Is there a complete gap above band 4 of a tetragonal lattice with space group P4/nbm?

An atom in the infinite continuum has H = −∇² + V with

V = 2 cos z + 2 (sin 2x cos y sin z − cos x sin 2y sin z).

The coordinates are the phases bᵢ·r of the cell's reciprocal basis, so ∇² = ∂x² + ∂y² + 0.75∂z², with energies in units of ħ²b₁²/2m. Reciprocal vectors G = (h, j, l) have integer entries, and |G|² = h² + j² + 0.75l². Bound Δ = min E₅(k) − max E₄(k), over the whole Brillouin zone of the primitive cell.

Bounds are rounded outwards (lower ones down, upper ones up), and squared distances are rounded up. Percentages and bounds on Δ come from the printed numbers, unless marked “before rounding” or “by slope”.

Term by term V ≥ −(2×1 + 2×2) = −6, and subdividing the cell proves V ≥ v = −3.68.

Symmetry and time reversal leave 1/16 of the zone, a polyhedron with corners Γ = (0, 0, 0), Z = (0, 0, 1/2), X = (1/2, 0, 0), R = (1/2, 0, 1/2), M = (1/2, 1/2, 0) and A = (1/2, 1/2, 1/2), where |k|² ≤ 11/16. Plane waves up to a cutoff give upper bounds. On the rest H(k) ≥ d(G) = (|G| − |k|max)² − 3.68. If every d exceeds 0.5, subtracting Σ V|G⟩⟨G|V/(d − 0.5) over them (Schur) gives a lower matrix, whose levels below 0.5 are lower bounds at every k. Where a coarse search puts the edges, the two matrices give:

G² up to | waves | least d | E₄ at R | E₅ at Γ
3 | 29 | (√4 − 0.829)² − 3.68 ≈ −2.3 | ≤ 0.173, no lower bound | ≤ −0.088, no lower bound
5.75 | 81 | (√6.75 − 0.829)² − 3.68 ≈ −0.6 | ≤ −0.045, no lower bound | ≤ −0.181, no lower bound
9.75 | 147 | (√10 − 0.829)² − 3.68 ≈ 1.8 | [−0.209, −0.098] | [−0.264, −0.184]
14.75 | 277 | (√15.75 − 0.829)² − 3.68 ≈ 6.2 | [−0.136, −0.124] | [−0.20005, −0.19912]
20 | 455 | (√20.75 − 0.829)² − 3.68 ≈ 10.2 | [−0.13259, −0.13189] | [−0.199519, −0.199445]

With 455 waves, the symmetry points and corners show that Δ ≤ −0.199 + 0.133 = −0.066:

k | levels for V = 0 | lower bands, roughly | E₄ | E₅
Γ | 0, 3/4 (×2), 1 (×4) | −1.28, −0.36, −0.35 | [−0.354, −0.353] | [−0.200, −0.199]
Z | 3/16 (×2), 19/16 (×8) | −1.28, −0.36, −0.35 | [−0.352, −0.351] | [−0.199, −0.197]
X | 1/4 (×2), 1 (×4) | −1.04, −1.04, −0.13 | [−0.135, −0.133] | [−0.057, −0.056]
R | 7/16 (×4), 23/16 (×8) | −1.04, −1.04, −0.13 | [−0.133, −0.131] | [−0.056, −0.055]
M | 1/2 (×4), 5/4 (×8) | −0.83, −0.83, −0.77 | [−0.773, −0.771] | [0.354, 0.358]
A | 11/16 (×8) | −0.82, −0.82, −0.77 | [−0.771, −0.769] | [0.332, 0.335]

In between, use that H(k) − |k|² is affine in k. Cut the domain into eight cells and freeze the four lowest states of each centre. Their top Ritz value is at least E₄ and convex in k, so the corners prove E₄ ≤ 0.552:

corners (worst 6 cells) | top Ritz value there
(1/4, 1/4, 1/4), Z, R, (1/4, 1/4, 1/2) | −0.174, 0.552, −0.081, −0.197
Γ, X, (1/4, 1/4, 0), (1/4, 1/4, 1/4) | 0.552, −0.083, −0.199, −0.175
Γ, X, R, (1/4, 1/4, 1/4) | −0.226, −0.023, 0.026, 0.247
Γ, Z, R, (1/4, 1/4, 1/4) | −0.196, −0.241, 0.001, 0.240
(1/4, 1/4, 1/4), X, R, A | −0.203, −0.015, −0.059, −0.730
(1/4, 1/4, 1/4), X, M, A | −0.199, −0.052, −0.742, −0.692

For E₅, cut the domain afresh, and in each cell add to the lower matrix a large multiple of the projector on the centre's four lowest states. That has rank four, so the least eigenvalue μ is still at most E₅. For any point c, μ − |k − c|² is concave in k, so its least value at the corners bounds the whole cell. With rounded entries this gives E₅ ≥ −0.357:

corners (worst 6 cells) | μ there | c | squared distance to c | least difference
(1/4, 1/4, 1/4), Z, R, A | 0.115, −0.357, −0.091, 0.329 | Z | 0.172, 0, 0.250, 0.500 | −0.357
Γ, X, R, (1/4, 1/4, 1/4) | −0.296, −0.135, −0.133, −0.212 | (0.16, 0, 0.16) | 0.045, 0.135, 0.203, 0.077 | −0.341
Γ, Z, R, (1/4, 1/4, 1/4) | −0.284, −0.281, −0.133, −0.212 | (0.1, 0, 0.25) | 0.057, 0.057, 0.207, 0.085 | −0.341
Γ, (1/4, 0, 0), (1/4, 1/4, 0), (1/4, 1/4, 1/4) | −0.272, 0.105, −0.213, −0.211 | (0.08, 0.08, 0.08) | 0.018, 0.041, 0.063, 0.080 | −0.291
(1/4, 0, 0), X, (1/4, 1/4, 0), (1/4, 1/4, 1/4) | −0.260, −0.091, 0.151, 0.116 | (1/4, 0, 0) | 0, 0.063, 0.063, 0.110 | −0.260
(1/4, 1/4, 1/4), X, R, A | 0.137, −0.098, −0.094, 0.308 | (0.5, 0, 0.24) | 0.126, 0.044, 0.051, 0.301 | −0.145

Conversely, E₄ ≥ −0.005 at (11/64, 11/64, 1/2), found by the bisection below, and E₅ ≤ −0.199445 at Γ, so Δ ≤ −0.194445. The slack is the distance to that, as a share of its size. Now bisect the worst cell repeatedly, each half keeping its parent's bound if that is better. Here the corner values and distances aren't rounded. For comparison, the last column uses only that √(E + 3.68) has slope at most 1 in k, with at least as many cells.

cells | max E₄ ≤ | min E₅ ≥ | Δ ≥ | slack | time | Δ ≥, by slope
3 + 3 | 0.654 | −0.398 | −1.052 | 441% | 0.5 s | −3.537
8 + 8 | 0.552 | −0.357 | −0.909 | 367% | 1.7 s | −2.487
40 + 40 | 0.188 | −0.260 | −0.448 | 130% | 9.0 s | −1.363
200 + 200 | 0.043 | −0.211 | −0.254 | 31% | 46 s | −0.719
800 + 800 | 0.012 | −0.200 | −0.212 | 9.0% | 200 s | −0.431

So −0.212 ≤ Δ ≤ −0.194445, and the bands overlap. Before rounding, the cutoff's uncertainty in the two levels behind the upper bound makes up 3.7% of this interval. The cells that could still hold the edges are too spread out to locate them. The symmetry points and corners alone overestimate Δ by at least −0.2 + 0.131 + 0.1944 = 0.1254.

The same proof at other depths gives:

V scaled by | max E₄ | min E₅ | Δ
0.5 | [0.749, 0.771] | [0.501, 0.503] | [−0.270, −0.246]
1 | [−0.005, 0.012] | [−0.200, −0.199445] | [−0.212, −0.194445]
1.5 | [−0.995, −0.947] | [−1.089, −1.017] | [−0.142, −0.022]
2 | [−2.024, −1.993] | [−2.082, −2.037] | [−0.089, −0.013]